Zero-range trimers of three nucleons of total spin and isospin 1/2

Three nucleons of total spin and isospin 1/2 are at rest in the continuum, with orbital angular momentum L = 0. Units are MeV and fm, with ħ²/2m = 20.74. The spin-singlet and spin-triplet pairs have zero-range s-wave forces, which act only while the third particle's wave number q is below Λ = 0.8. The scattering length is a₁ = −5, −10, −23.7, ∞, 20 or 6 for the first, with a₂ = 5.4. Enclose the trimers' energies E = −B.

Bounds and ranges are rounded outwards (lower ends down, upper ends up), with λ and each entry of Schur's maximum rounded up. Percentage excesses come from the printed bounds.

Counting levels. Below the dimer threshold, the number of levels under −B equals the number of eigenvalues above 1 of the Skorniakov–Ter-Martirosian kernel K(q, q′) on 0 < q < Λ (Birman–Schwinger). With k = ħ²/2m, a pair ij and its spectator l have kinetic energy κp² + νq², where κ = kᵢ + kⱼ and ν = kₗ + kᵢkⱼ/κ, and d(q) is the pair's inverse scattering amplitude. Passing a particle k from a pair κ to a pair κ′ contributes w/(π sin φ) times the Legendre function Q₀(z) = artanh(1/z), where sin φ = k/√(κκ′) and w counts the spin-weighted exchanges:
spin-singlet has κ = 41.48 and ν = 31.11, so d₁(q) = √(0.75q² + 0.02411B) − 1/a₁;
spin-triplet has κ = 41.48 and ν = 31.11, so d₂(q) = √(0.75q² + 0.02411B) − 1/a₂;
w = 1/2 and sin φ ≈ 0.5000 give K₁₁ ≈ 0.3183 Q₀[(41.48q² + 41.48q′² + B)/(41.48qq′)]/√(d₁(q) d₁(q′));
w = 3/2 and sin φ ≈ 0.5000 give K₁₂ ≈ 0.9549 Q₀[(41.48q² + 41.48q′² + B)/(41.48qq′)]/√(d₁(q) d₂(q′));
w = 1/2 and sin φ ≈ 0.5000 give K₂₂ ≈ 0.3183 Q₀[(41.48q² + 41.48q′² + B)/(41.48qq′)]/√(d₂(q) d₂(q′)).
K is symmetric. These decimals are rounded, and everything is calculated from the unrounded κ, ν and sin φ.

Scale invariance. At B = 1/a = 0 and without the cut-off, each block multiplies q^(is − 1/2) by 2w sinh(φs)/[s sin 2φ cosh(πs/2)]. At s = 0 these form the matrix [0.6046, 1.8138; 1.8138, 0.6046], whose top eigenvalue is at most λ = 2.419. It falls to 1 at s₀ ∈ [1.00623, 1.00624], so when every a is infinite there is an Efimov tower, with energy ratios tending to exp(2π/s₀) ≈ 515. Since Q₀ is positive and falls as B grows, Schur's test rules out levels below −B if d(q) ≥ λq√(ν/κ) for all q < Λ. Take a₁ = −23.7, where the threshold is at B ≈ 1.422. The worst q is Λ, so B ≤ max of κ(λΛ√(ν/κ) + 1/a)² − νΛ², that is of 90.9 and 124.

Sharper tests. A trace of K² or K⁴ below 1 also excludes levels. For two-sided bounds, K is interpolated at n Gauss points on each of about 5 panels (more at shallower depths). Analyticity bounds the error in the Hilbert–Schmidt norm by a δ ∝ 3⁻ⁿ, and no eigenvalue moves by more. For the lowest level:
test | B ≥ | B ≤ | its excess over the best lower bound | time
Schur's test | – | 124 | 5037% | <0.01 s
tr K² < 1 | – | 2.95 | 22% | 0.05 s
tr K⁴ < 1 | – | 2.47 | 2.3% | 0.06 s
n = 7, δ ≈ 0.056 | 1.9 | 2.8 | 16% | 0.1 s
n = 10, δ ≈ 0.0021 | 2.402 | 2.426 | 0.51% | 0.08 s
n = 14, δ ≈ 2.6×10⁻⁵ | 2.4135 | 2.4139 | 0.0075% | 0.09 s
n = 19, δ ≈ 1.1×10⁻⁷ | 2.413720 | 2.413725 | 0.00021% | 0.1 s
At that level K's largest eigenvalues in size are about 1.000, −0.475, 0.140, −0.065 and 0.019; all but the 1 are slack in the traces. The leading eigenvector is 44% spin-singlet and 56% spin-triplet. As the depth below threshold shrinks, the three highest eigenvalues rise (uncertified; the trace runs over all, unrounded):
depth | first | second | third | tr K²
100 | 0.0436 | 0.00016 | 7.3×10⁻⁷ | 0.002374
10 | 0.3902 | 0.0197 | 0.00111 | 0.1899
1 | 0.9979 | 0.1394 | 0.0192 | 1.244
0.1 | 1.400 | 0.2564 | 0.0425 | 2.418
0.01 | 1.582 | 0.3088 | 0.0526 | 3.040
0.0001 | 1.672 | 0.3339 | 0.0573 | 3.368

The spectrum, with n = 19 (14 for the last column) and up to five levels. Depths are measured from the threshold.
a₁ | threshold B | depths of the levels | any other is shallower than
−5 | 1.422 | [0.5356, 0.5357] | 0.0001
−10 | 1.422 | [0.7867, 0.7868] | 0.0001
−23.7 | 1.422 | [0.9912, 0.9913] | 0.0001
∞ | 1.422 | [1.177, 1.178] | 0.0001
20 | 1.422 | [1.450, 1.451] | 0.0001
6 | 1.422 | [2.383, 2.384] | 0.0001